Gap of a valence-bond solid of spins 2 and 1

An infinite chain repeats the sites A, B, C, D, of spins 2, 1, 1, 2. H = Σhᵢ has P(3) on AB, P(2) on BC, P(3) on CD and 3P(2) + P(3) + P(4) on DA, where P(J) projects two neighbours on total spin J. Bound the bulk gap Δ.

All bounds are rounded outwards (lower ones down, upper ones up). The percentage width comes from the printed bounds, as does the percentage after “at least”, which is rounded down.

The ground state Ω has n = 1, 1, 1, 3 spin-½ singlets on AB, BC, CD, DA, which caps J at 2, 1, 2, 1, and is unique by the AKLT argument. With x = Sᵢ·Sᵢ₊₁:
AB, CD: J = 1, 2, 3 has x = −3, −1, 2, so h = (x + 3)(x + 1)/15
BC: J = 0, 1, 2 has x = −2, −1, 1, so h = (x + 2)(x + 1)/6
DA: J = 0, 1, 2, 3, 4 has x = −6, −5, −3, 0, 4, so h = (x + 6)(x + 5)(27x² − 115x + 42)/1260

Upper bounds. The single mode ΣuᵢSᵢᶻΩ is orthogonal to Ω. Sᵢᶻ raises a bond's total spin J by at most 1, so the bond costs K|uᵢ − uᵢ₊₁|², with K the product of the top J's probability, the mean squared matrix element and the first penalty. Correlations are ⟨SᵢᶻSⱼᶻ⟩ = (Sᵢ+1)(Sⱼ+1)/3 times −n/(n+2) for each bond between.
bond | J: probability | squared element | K | −n/(n+2)
AB | 1: 1/2, 2: 1/2 | 2 → 3: 14/45 | 7/45 | −1/3
BC | 0: 1/3, 1: 2/3 | 1 → 2: 5/18 | 5/27 | −1/3
CD | 1: 1/2, 2: 1/2 | 2 → 3: 14/45 | 7/45 | −1/3
DA | 0: 2/5, 1: 3/5 | 1 → 2: 7/6 | 21/10 | −3/5
For uᵢ = (−1)ⁱ a cell has energy 1402/135 and squared norm 182/11, so Δ ≤ 0.628. Multiplying uᵢ by 1, 6, 6, 1 on A, B, C, D changes these to 2264/45 and 1482/11, so Δ ≤ 0.374. Optimizing a plane wave that alters Ω's matrix-product tensors on 1, 2, 3, 4 sites (14, 48, 152, 698 parameters, 3 s) gives Δ ≤ 0.337, 0.3084, 0.3054, 0.3052 at a phase per cell of 0. On 3 sites, waves with Sᶻ = 0, 1, 2 give 0.3054, 0.3054, 0.748.

On three sites the penalized spins of the two bonds overlap by 6j symbols. The lowest sectors of h₁ + h₂ with several states in which both bonds can be penalized:
sites | total spin | bond spins | overlaps | least nonzero level
ABC | 2 | 3 × 2 | [[1/√15]] | 15E² − 30E + 14 = 0, E = (15 − √15)/15
ABC | 3 | 3 × 2 | [[√3/3]] | 3E² − 6E + 2 = 0, E = (3 − √3)/3
CDA | 1 | 3 × 2 | [[1/√15]] | 5E² − 20E + 14 = 0, E = (10 − √30)/5
CDA | 2 | 3 × 2,3 | [[√10/5,1/5]] | 25E³ − 125E² + 144E − 42 = 0, E = 0.4551
CDA | 3 | 3 × 2,3,4 | [[2√210/35,√30/10,1/√70]] | 1
CDA | 4 | 3 × 3,4 | [[√30/6,√6/6]] | 1
BCD has the same least levels as ABC.
DAB has the same least levels as CDA.
Over all sectors, listed or not, the nonzero levels are at least 0.4226 on ABC and BCD; 0.455 on CDA and DAB. As H² ≥ Σ(hᵢ + hᵢ₊₁)² − Σhᵢ², and h² is at most its largest weight times h, H² ≥ γH holds with γ, set by DA, equal to 0.455 + 0.455 − 3, which is not positive.

Lower bounds. Let εₘ be the least nonzero level of m consecutive terms with open ends. Terms more than 1 apart commute, so their products are ≥ 0, and ‖h‖ ≤ 3. Squaring the block and adding its translates, as Knabe did, then gives Δ ≥ (mεₘ − 3)/(m − 1), which no length below makes positive. Gosset and Mozgunov's weights j(m + 1 − j) on the terms give (28/27)(ε₆ − 9/28) at m = 6. More flexibly, a semidefinite program makes Σᵢⱼhᵢhⱼ/(m − |i − j|) − γΣhᵢ/m + Y⊗1 − 1⊗Y ≥ 0 on the block, where Y acts on the excited states of m − 1 terms, within each total spin. Over all translates Y cancels and only distant products are missing, so H² ≥ γH and Δ ≥ γ.
m | largest matrix | εₘ ≥ | its total spin and sites | Gosset–Mozgunov | unknowns in Y | γ | seconds
2 | 3 | 0.4226 | 3, ABC | none | 6 | fails (≈ −0.30) | 0.04
3 | 9 | 0.3955 | 3, ABCD | none | 56 | 0.209 | 0.2
4 | 33 | 0.3664 | 2, BCDAB | none | 515 | 0.2980 | 0.6
5 | 135 | 0.3504 | 2, BCDABC | none | 6024 | 0.3037 | 39
6 | 382 | 0.3395 | 3, ABCDABC | 0.0187 | – | not run | 1

What mattered at m = 4. Each version of that inequality is limited by a worst block state (uncertified), whose products at distance 0, 1, … add up to about the best γ, in units of its energy. With Y = 0 it has 21, 29, 29, 21% of its energy on successive terms (averaged over degenerate states), whereas Y forces equal shares, on average over where the block starts.
version | % of its energy in the leading parts of h | products by distance | γ
Y = 0 | AB(3): 34, CD(3): 34, DA(2): 18, BC(2): 11, the rest: 3 | 1.363, −1.390, 0.132, 0.003 | 0.108
no products beyond distance 1 | AB(3): 33, CD(3): 33, BC(2): 17, DA(2): 14, the rest: 3 | 1.2912, −1.2168 | 0.0744
full | AB(3): 32, CD(3): 32, BC(2): 24, DA(2): 11, the rest: 1 | 1.208, −1.009, 0.095, 0.004 | 0.2980

So 0.3037 ≤ Δ ≤ 0.3052, a width of 0.49% of the upper bound. The bound from the best explicit u above is too high by at least 22%.